Casimir inequalities for a spin-½ Heisenberg strip with four sites, one square and two pentagons per cell

Each cell n ∈ ℤ has spins aₙ, bₙ, cₙ and dₙ of length ½ (ħ = 1), and

H = Σₙ [aₙ·bₙ + aₙ·cₙ + aₙ·dₙ + cₙ·aₙ₊₁ + dₙ·aₙ₊₁ + bₙ·bₙ₊₁].

Bound the ground-state energy per cell, e, in exact rationals by adding angular momenta.

Bounds and percentage ranges are rounded outwards (lower ends down, upper ends up). The gap and percentages come from the printed bounds.

Averaged over n, let x = ⟨aₙ·bₙ⟩, y = ⟨aₙ·cₙ + aₙ·dₙ + cₙ·aₙ₊₁ + dₙ·aₙ₊₁⟩/4 and z = ⟨bₙ·bₙ₊₁⟩, so that e = x + 4y + z. A block here is two groups of spins, with one coupling inside each and one between them. The pairs in a group of total length A add up to [A(A + 1) − Σs(s + 1)]/2, and groups of lengths A ≥ B have a scalar product in [−B(A + 1), AB]. A block's lowest level, averaged over its images under the lattice's symmetries, is a linear inequality on the means, and a linear program combines these.

Single bonds give x ≥ −3/4, y ≥ −3/4 and z ≥ −3/4, so e ≥ −3/4 − 3 − 3/4 = −9/2 = −4.5.

Blocks of three spins:
- b₂·(b₁ + a₂) ≥ −½×(1 + 1), so x + z ≥ −1 (the last optimum had −3/2).
- a₂·(c₁ + d₁) ≥ −½×(1 + 1), so y ≥ −1/2 (was −3/4).
Then e = (x + z) + 4y ≥ −1 − 2 = −3. An optimal point is x = −1/2, y = −1/2, z = −1/2.

Blocks of four spins:
- a₁·(b₁ + c₁ + d₁) ≥ −½×(3/2 + 1), so x + 2y ≥ −5/4 (was −3/2).
- b₂·(b₁ + a₂ + b₃) ≥ −½×(3/2 + 1), so x + 2z ≥ −5/4 (was −3/2).
- a₂·(c₁ + d₁ + c₂) ≥ −½×(3/2 + 1), so y ≥ −5/12 (was −1/2).
Then e = (1/2)(x + 2y) + (1/2)(x + 2z) + 3y ≥ −5/8 − 5/8 − 5/4 = −5/2 = −2.5. An optimal point is x = −5/12, y = −5/12, z = −5/12.

Blocks of five spins:
- a₂·(c₁ + d₁ + b₂ + c₂) ≥ −½×(2 + 1), so x + 3y ≥ −3/2 (was −5/3).
- a₂·(c₁ + d₁ + c₂ + d₂) ≥ −½×(2 + 1), so y ≥ −3/8 (was −5/12).
Then e = (1/2)(x + 3y) + (1/2)(x + 2z) + (5/2)y ≥ −3/4 − 5/8 − 15/16 = −37/16 = −2.3125. An optimal point is x = −3/8, y = −3/8, z = −7/16.

Blocks of six spins:
- a₂·(c₁ + d₁ + b₂ + c₂ + d₂) ≥ −½×(5/2 + 1), so x + 4y ≥ −7/4 (was −15/8).
Then e = (1/2)(x + 4y) + (1/2)(x + 2z) + 2y ≥ −7/8 − 5/8 − 3/4 = −9/4 = −2.25. An optimal point is x = −1/4, y = −3/8, z = −1/2.

Bring in the uncoupled p = ⟨bₙ·cₙ + bₙ·dₙ + cₙ·bₙ₊₁ + dₙ·bₙ₊₁⟩/4, q = ⟨cₙ·dₙ⟩, r = ⟨cₙ·dₙ₊₁ + dₙ·cₙ₊₁⟩/2 and t = ⟨cₙ·cₙ₊₁ + dₙ·dₙ₊₁⟩/2, which must cancel in the end:
- With c₁ + d₁ + b₂ + c₂ + d₂ of length ½, 3/2 or 5/2, 5 a₂·(c₁ + d₁ + b₂ + c₂ + d₂) + c₁·d₁ + c₁·b₂ + c₁·c₂ + c₁·d₂ + d₁·b₂ + d₁·c₂ + d₁·d₂ + b₂·c₂ + b₂·d₂ + c₂·d₂ is at least −15/4 − 3/2 = −21/4, −25/4 + 0 = −25/4 or −35/4 + 5/2 = −25/4, so 5x + 20y + 4p + 2q + 2r + 2t ≥ −25/4.
- b₂·(b₁ + b₃) ≥ −½×(1 + 1), so z ≥ −1/2.
- With b₁ + b₂ of length 0 or 1, −2 c₁·(b₁ + b₂) + b₁·b₂ is at least 0 − 3/4 = −3/4 or −1 + 1/4 = −3/4, so z − 4p ≥ −3/4.
- c₁·d₁ ≤ ½×½, so q ≤ 1/4.
- d₁·c₂ ≤ ½×½, so r ≤ 1/4.
- c₁·c₂ ≤ ½×½, so t ≤ 1/4.
Then e = (1/5)(5x + 20y + 4p + 2q + 2r + 2t) + (4/5)z + (1/5)(z − 4p) − (2/5)q − (2/5)r − (2/5)t ≥ −5/4 − 2/5 − 3/20 − 1/10 − 1/10 − 1/10 = −21/10 = −2.1. An optimal point is x = −1/10, y = −3/8, z = −1/2, p = 1/16, q = 1/4, r = 1/4, t = 1/4.

All two-group blocks of up to six among nine consecutive spins (ordered a₁, b₁, c₁, d₁, a₂, …), with 16 unknowns, stay at −21/10. The uncoupled p, q, r and t were picked with hindsight, by trying subsets of the means in this program's certificate.

From above, take products of blocks in which two groups at full length are coupled to their least total spin. The projection theorem gives the moments, and a bond between blocks has their product. Periods of 1 and 2 cells were searched.
- Single spins, repeated every two cells: point a₁, b₁, a₂ up and c₁, d₁, b₂, c₂, d₂ down. Then x = (1/4 − 1/4)/2 = 0, y = −1/4 and z = −1/4, so e ≤ −5/4 = −1.25.
- Pairs, repeated every two cells: couple b₁ with b₂ to a singlet, so that ⟨b₁·b₂⟩ = −3/4; point a₁, a₂ up and c₁, d₁, c₂, d₂ down. Then x = 0, y = −1/4 and z = (−3/4 + 0)/2 = −3/8, so e ≤ −11/8 = −1.375.
- Up to five spins, repeated every two cells: couple b₁ with b₂ to a singlet, so that ⟨b₁·b₂⟩ = −3/4; couple c₁ + d₁ + c₂ + d₂ (spin 2) with a₂ to total spin 3/2, pointing down, so that, for example, ⟨c₁·a₂⟩ = −3/8, ⟨cᶻ₁⟩ = −9/20 and ⟨aᶻ₂⟩ = 3/10; point a₁ up. Then x = 0, y = (−4×3/8 − 4×9/40)/8 = −3/10 and z = (−3/4 + 0)/2 = −3/8, so e ≤ −63/40 = −1.575.

Numerically, locally translation-invariant density matrices on 11 spins certify e ≥ −2.025 (0.9 s for the best cluster tried), and a matrix-product state of bond dimension 32 certifies e ≤ −1.946 (2 s). The gap between the rational bounds −21/10 and −63/40 is 0.525, about 27% of |e| ≈ 1.946. By the numerical bounds, the rational lower bound's own error is 14 to 30% of that gap.

The matrix-product state has x = −0.1059, y = −0.3548, z = −0.4215, p = 0.0313, q = 0.2500, r = 0.2121 and t = 0.2121 (uncertified). Its excess over −21/10, which includes its own error, is the sum of each inequality's slack times its multiplier:

inequality | slack | multiplier | product
5x + 20y + 4p + 2q + 2r + 2t ≥ −25/4 | 0.0981 | 1/5 | 0.0196
z ≥ −1/2 | 0.0785 | 4/5 | 0.0628
z − 4p ≥ −3/4 | 0.2033 | 1/5 | 0.0407
q ≤ 1/4 | 0.0000 | 2/5 | 0.0000
r ≤ 1/4 | 0.0379 | 2/5 | 0.0152
t ≤ 1/4 | 0.0379 | 2/5 | 0.0152

These products, from the rounded means, add up to 0.1535.